From density inequalities to an energy bound: the protactinium atom

The protactinium atom has 91 electrons and a fixed nucleus, with H = Σᵢ(−½∇ᵢ² − 91/rᵢ) + W (continuum, nonrelativistic, atomic units), where W sums 1/rᵢⱼ over 4095 pairs. A state with density ρ has kinetic energy T ≥ K∫ρ^(5/3) with K = 2.235 (Lieb–Thirring, with Frank, Hundertmark, Jex and Nam's constant), and ⟨W⟩ ≥ D(ρ) − C∫ρ^(4/3) with C = 1.68 (Lieb–Oxford), where D is the Hartree energy. Use them to bound Pa's lowest energy E.

Bounds are rounded outwards (lower ones down, upper ones up). Gaps and percentages come from the printed numbers.

The Hartree–Fock determinant [Rn] 5f³ 6d 7s ⁶L° gives E ≤ −25007. It has T = 25007 against K∫ρ^(5/3) = 18607, and a repulsion 424 below its Hartree energy against the allowance C∫ρ^(4/3) = 929 (ρ spherically averaged). So Lieb–Thirring gives away 6400, or 26% of T, and Lieb–Oxford 505.

Without W, Lieb–Thirring gives E ≥ −1.471 × 91² × 91^(1/3) ≥ −54792, where the exact shells give −91²(2/2 + 8/8 + 18/18 + 32/32 + 31/50) ≥ −38259. To keep W, use D(ρ) ≥ ∫Vρ − D(σ), which drops D(ρ − σ) ≥ 0. Here σ is a sum of Gaussians of charges q and radii a, with the potential V = Σq erf(r/a)/r. Then E ≥ 91μ − D(σ) + ∫min[Kρ^(5/3) − Cρ^(4/3) − (91/r − V + μ)ρ], minimized over ρ at each point. With (q, a) = (2.7, 0.012), (14.3, 0.056), (36.4, 0.19), (35.1, 0.61) and μ = −1.4, E ≥ −38015. That beats the bare shells by 244.

Instead, apply Lieb–Thirring only to a share ε of T, just to tame the concave term, and keep the rest exact. As f(ρ) = εKρ^(5/3) − Cρ^(4/3) ≥ −C²ρ/(4εK), that costs about εT + 91C²/(4εK) = 25007ε + 28.7/ε, which suggests ε ≈ 0.034. The full bound is best at ε = 0.033, which leaves 91 electrons in h = −0.4835∇² − 91/r + V − C²/(0.132K), a shift of about 9.57. Then (q, a) = (1.2, 0.0095), (5.8, 0.038), (16.9, 0.11), (38.5, 0.31), (25.7, 1.1) gives D(σ) ≤ 9766.20 (the unrounded sum of self-energies near 60.5, 353, 1036, 1908, 240 and cross terms near 201, 207, 168, 31.6, 950, 807, 153, 2232, 443, 977) and, per electron, the lower bounds 1s² −3710.05, 2s² −645.18, 2p⁶ −623.00, 3s² −167.47, 3p⁶ −156.93, 3d¹⁰ −137.48, 4s² −48.45, 4p⁶ −43.71, 4d¹⁰ −34.96, 4f¹⁴ −22.87, 5s² −18.36, 5p⁶ −16.56, 5d¹⁰ −13.44, 6s² −10.95, 6p⁶ −10.52, 7s² −10.09, 6d³ −10.05, so E ≥ −16534.55 − 9766.20 ≥ −26301.

A better line under f is a tangent to its convex envelope g, taken at the local value of σ: f(ρ) ≥ g(σ) + g′(σ)(ρ − σ). For ε = 0.05, g = f above ρ = (C/(2εK))³ = 425, where the determinant has about 24 electrons. Now h = −0.475∇² − 91/r + V + g′(σ), with (q, a) = (0.15, 0.0049), (1.2, 0.011), (5.8, 0.04), (16.9, 0.11), (38.9, 0.31), (25.3, 1.1). The tables give its terms at a few radii (adding V's parts as rounded), and then its filled levels beside the unscreened ones.

r | σ | V | g′(σ)
0.01 | 92200 | 15 + 96 + 160 + 173 + 142 + 26 = 612 | 279
0.03 | 11700 | 5 + 40 + 137 + 169 + 141 + 26 = 518 | 45.1
0.1 | 1240 | 1 + 12 + 58 + 135 + 137 + 26 = 369 | −2.57
0.3 | 96.4 | 0.5 + 4.0 + 19.3 + 56.3 + 107.5 + 25.3 = 212.9 | −6.31
1 | 1.5 | 0.1 + 1.2 + 5.8 + 16.9 + 38.9 + 20.3 = 83.2 | −6.31
3 | 0.00201 | 0.05 + 0.40 + 1.93 + 5.63 + 12.97 + 8.43 = 29.41 | −6.31
10 | under 0.001 | 0.01 + 0.12 + 0.58 + 1.69 + 3.89 + 2.53 = 8.82 | −6.31

subshell | electrons | −91²/(1.9n²) | determinant's orbital energy | level ≥
1s | 2 | −4358 | −3633 | −3555.88
2s | 2 | −1090 | −635 | −623.91
2p | 6 | −1090 | −613 | −604.82
3s | 2 | −484 | −162 | −161.53
3p | 6 | −484 | −151 | −152.13
3d | 10 | −484 | −132 | −134.31
4s | 2 | −272 | −41.7 | −44.42
4p | 6 | −272 | −36.8 | −40.01
4d | 10 | −272 | −27.7 | −31.66
4f | 14 | −272 | −15.2 | −19.98
5s | 2 | −174 | −9.38 | −14.84
5p | 6 | −174 | −7.42 | −13.13
5d | 10 | −174 | −3.94 | −10.11
6s | 2 | −121 | −1.44 | −7.61
6p | 6 | −121 | −0.839 | −7.20
7s | 2 | −88.9 | −0.143 | −6.80
6d | 3 | −121 | −0.195 | −6.76

With D(σ) ≤ 9867.67 (the unrounded sum of self-energies near 1.83, 52.2, 336, 1036, 1947, 232 and cross terms near 16.9, 24.4, 26.0, 21.2, 3.89, 189, 207, 170, 31.1, 945, 814, 150, 2255, 436, 972) and ∫[σg′(σ) − g(σ)] ≤ 375.42, E ≥ −15794.52 − 9867.67 − 375.42 ≥ −26038. Other shares, with σ refitted, give:

ε | constant shift: E ≥ | tangent: E ≥ | gain
0.01 | −27712 | −27707 | 5
0.03 | −26309 | −26157 | 152
0.1 | −27611 | −26249 | 1362
0.2 | −30882 | −26932 | 3950

Evaluating each step in the determinant splits the gap (uncertified):

step | constant, ε = 0.033 | tangent, ε = 0.05
Lieb–Oxford | 505 | 505
Lieb–Thirring on εT | 211 | 320
replacing f by a line | 556 | 189
D(ρ − σ) | 4 | 5
the rest (orbital relaxation, mesh and rounding) | 18 | 12

The pointwise, constant and tangent bounds miss the determinant by 52%, 5.2% and 4.1% of its energy. In the last, Lieb–Oxford causes 49% of the gap. The bound −26038 closes 92% of the bare shells' gap. Onsager's smearing, which needs no share of T, gives the best bound, E ≥ −25420. The pointwise, constant and tangent bounds took 0.5, 2 and 8 seconds, but the constant one started from the σ of Onsager's bound, which took 7.